The transverse-field Ising model on a closed ladder of 5 rungs with crossed diagonals, at Γ = 3

With Pauli matrices on 10 sites, H = C − Γ Σ Xᵢ and C = Σ J ZᵢZⱼ over 25 bonds:
J = 2 on the path 1–2–…–10, 1–5, 1–7, 1–10, 2–6, 2–8, 3–7, 3–9, 4–8, 4–10, 5–9, 6–10
J = −1 on 1–6, 2–7, 3–8, 4–9, 5–10
Bound the lowest energy E₀.

Bounds are rounded outwards (lower ones down, upper ones up), and the values g(b) are rounded down before they are summed. Errors come from the printed bounds.

C is least, −29, in 10 configurations, such as {1,3,6,8} down, which frustrates 4–5, 4–10, 5–9, 9–10. So −29 − 10×3 = −59 ≤ E₀ ≤ −30, the energy with every X = 1. Give each site half of its bonds' energy, of size at most ½Σ|J|. Xᵢ anticommutes with that, so E₀ ≥ −10×√(3² + 4.5²) ≥ −54.084. That ignores frustration. Sharing out only 0.55C, and bounding the rest by C's minimum, E₀ ≥ −0.45×29 − 10×√(3² + 2.475²) ≥ −51.942.

No off-diagonal element is positive, so E₀ ≥ min Hψ/ψ over configurations, for any ψ > 0 (Barta). Take ψ = r^(C/2) with r = 0.87. If flipping site i raises C by 2bᵢ, then Hψ/ψ = Σ g(bᵢ) with g(b) = −b/2 − 3×0.87ᵇ, which is at least −5.357 at b = 9, −4.632 at 7, −3.996 at 5, −3.476 at 3, −3.11 at 1, −2.949 at −1, −3.056 at −3, −3.52 at −5, −4.453 at −7, −6.007 at −9. The worst configuration at each value of C:
C | configurations | down spins of the worst | Hψ/ψ
−29 | 10 | {1,3,6,8} | 6g(9) + 4g(1) ≥ −44.582
−27 | 20 | {1,3,4,6,8} | 4g(9) + 4g(5) + 2g(−1) ≥ −43.31
−17 | 40 | {1,3,4,6} | 2g(9) + 4g(5) + 2g(3) + 2g(−5) ≥ −40.69
−11 | 60 | {1,3,6} | 2g(9) + g(7) + 2g(5) + 2g(1) + 2g(−3) + g(−9) ≥ −41.677
−9 | 80 | {1,2,4,6} | g(7) + 4g(5) + 2g(1) + 2g(−1) + g(−9) ≥ −38.741
−7 | 80 | {1,2,3,4,6} | 4g(5) + 2g(3) + 2g(−1) + 2g(−5) ≥ −35.874
−1 | 80 | {1,2,3,6} | 2g(5) + 2g(3) + 2g(1) + 2g(−3) + 2g(−5) ≥ −34.316
1 | 160 | {1,2,4} | g(7) + 2g(3) + 4g(1) + 2g(−5) + g(−9) ≥ −37.071
3 | 180 | {1,6} | 2g(9) + 4g(1) + 4g(−7) ≥ −40.966
5 | 92 | {1,2,6} | 2g(5) + 2g(1) + 2g(−1) + 2g(−3) + 2g(−7) ≥ −35.128
7 | 80 | {1,3} | 2g(7) + 2g(1) + 4g(−3) + 2g(−9) ≥ −39.722
9 | 80 | {1,2,3} | 2g(3) + 2g(−1) + 4g(−3) + 2g(−5) ≥ −32.114
15 | 40 | {1,2} | 2g(3) + 4g(−3) + 2g(−5) + 2g(−7) ≥ −35.122
21 | 20 | {1} | g(7) + 4g(−3) + 4g(−7) + g(−9) ≥ −40.675
35 | 2 | {} | 10g(−7) ≥ −44.53
So Barta's bound is E₀ ≥ −44.582.

The eigenvector certifies −41.77020 ≤ E₀ ≤ −41.77019. It has mean X ≈ 0.63, and weight ≈ 0.32 on the 10 minima of C. Optimized Barta and Rayleigh bounds, with sizes counted after symmetry, and errors from that upper end relative to the 11.77019 that it gains below −30:
  log ψ ∝ C (1 parameter): −44.575 (24%) and −41.614 (1.3%)
  a weight per bond (2 parameters): −42.642 (7.4%) and −41.680 (0.77%)
  + ZᵢZⱼ at distance 2 (3 parameters): −42.231 (3.9%) and −41.725 (0.38%)
  + any function of each bᵢ (7 parameters): −41.809 (0.33%) and −41.7693 (<0.01%)
Minimizing ⟨H⟩ subject only to ⟨O†O⟩ ≥ 0 needs no enumeration. It gives −44.868 (26%; 10 moments) with O spanned by 1 and single Paulis, −44.868 (26%; 21 moments) with bond ZZ too and −43.503 (15%; 102 moments, 0.8 s) with all bond strings.

The two simple lower bounds at other fields, each retuned, with wC shared out among the sites and the rest bounded by C's minimum:
Γ | w | anticommutation ≥ | r | Barta ≥ | E₀ ≤
0.25 | 0.05 | −30.92 | 0.63 | −29.66 | −29.24
1 | 0.2 | −36.66 | 0.762 | −32.57 | −31.53
10 | 1 | −109.66 | 0.9524 | −105.78 | −102.59